8 repelling beads joined by 10 springs

Classical beads a to h move in three dimensions. Each of the springs ab, ah, bc, bh, cd, de, df, ef, eg, gh has the energy r²/2, and each of the 28 pairs of beads adds 1/r, r being their distance. Springs can cross. Enclose the lowest energy E₀.

Bounds are rounded outwards (lower ones down, upper ones up), the best c down, and energies in other dimensions up. Gaps come from the printed bounds.

For any w > 0, 1/r ≥ m(w) − wr²/2 with m = (3/2)w^(1/3), and equality at w = 1/r³. Giving each pair a weight w leaves Σ m(w) plus a quadratic form in the positions, with the matrix Ω = L − L(w), where L is the springs' graph Laplacian and L(w) that of the weights. So Ω ⪰ 0 proves E₀ ≥ Σ m(w).

Equal weights. The degrees are 2, 3, 2, 3, 3, 2, 2, 3, and det(λ − L) = λ(λ − 2)(λ − 4)²(λ² − 4λ + 2)(λ² − 6λ + 6). Its lowest nonzero root, 0.5858, must cover the eigenvalue 8w of L(w), so w = 0.07322 (rounded down) and E₀ ≥ 17.57.

Paths. There are 10, 10, 7, 1 pairs at graph distances D = 1, 2, 3, 4. Try w = c/D³. By Cauchy–Schwarz a pair's r² is at most D times the sum of r² along a shortest path, so it loads each spring there by c/D², shared equally among such paths. The loads, divided by c, are
bc cd eg gh: 1 + 3/4 + (7/2)/9 + (1/2)/16 = 2.1701
bh de: 1 + 2/4 + (3/2)/9 = 1.6667
ab ah df ef: 1 + 1/4 + 1/9 + (1/2)/16 = 1.3924
Loads up to 1 keep Ω ⪰ 0, so c ≈ 0.4608. The unrounded c gives m ≈ 1.1586, 0.5793, 0.3862, 0.2896 and E₀ ≥ 20.37. Testing Ω directly allows c = 0.5522, for 21.63.

Free weights. E is convex in the Gram matrix of the beads, so its minimum in 7 dimensions is easy to find, and its unrounded distances give the best w, here rounded down.
pairs | D | r | w | m
ab ah df ef | 1 | 1.110 | 0.731 | 1.35123
bc cd eg gh | 1 | 1.363 | 0.395 | 1.10059
bh de | 1 | 1.171 | 0.623 | 1.28111
ac ag cf fg | 2 | 2.468 | 0.0665 | 0.60771
bd eh | 2 | 2.470 | 0.0663 | 0.60710
bg ce ch dg | 2 | 2.139 | 0.102 | 0.70085
ad ae bf fh | 3 | 3.463 | 0.024 | 0.43267
be dh | 3 | 2.733 | 0.0489 | 0.54852
cg | 3 | 2.323 | 0.0797 | 0.64552
af | 4 | 4.356 | 0.0121 | 0.34437
Ω has the diagonal 0.345, 1.01, 0.793, 1.01, 1.01, 0.345, 0.793, 1.01, and exact elimination finds only the positive pivots 0.345, 0.800, 0.398, 0.237, 0.803, 0.001, 0.004. So E₀ ≥ 22.6355. Weights of 14 digits (<0.01 s) give 22.642966, and with the best of 150 descents in 3D,
22.642966 ≤ E₀ ≤ 22.642967.

Relative to the upper bound, the gap is 22% with equal weights, 10% with paths, 4.5% with the best c and under 0.0001% with free weights. The relaxed optimum spans 2 dimensions (numerically), with Σx² = 15.6, 4.07 along its principal axes. In a ground state the form ½ Σ Ω_ij x_i·x_j of the 14-digit weights can't exceed their gap, 1×10⁻⁶. Past its lowest 3, the eigenvalues of that Ω exceed 0.36, so the squared distances from a plane sum to at most 6×10⁻⁶. In 1D the best found is 26.020.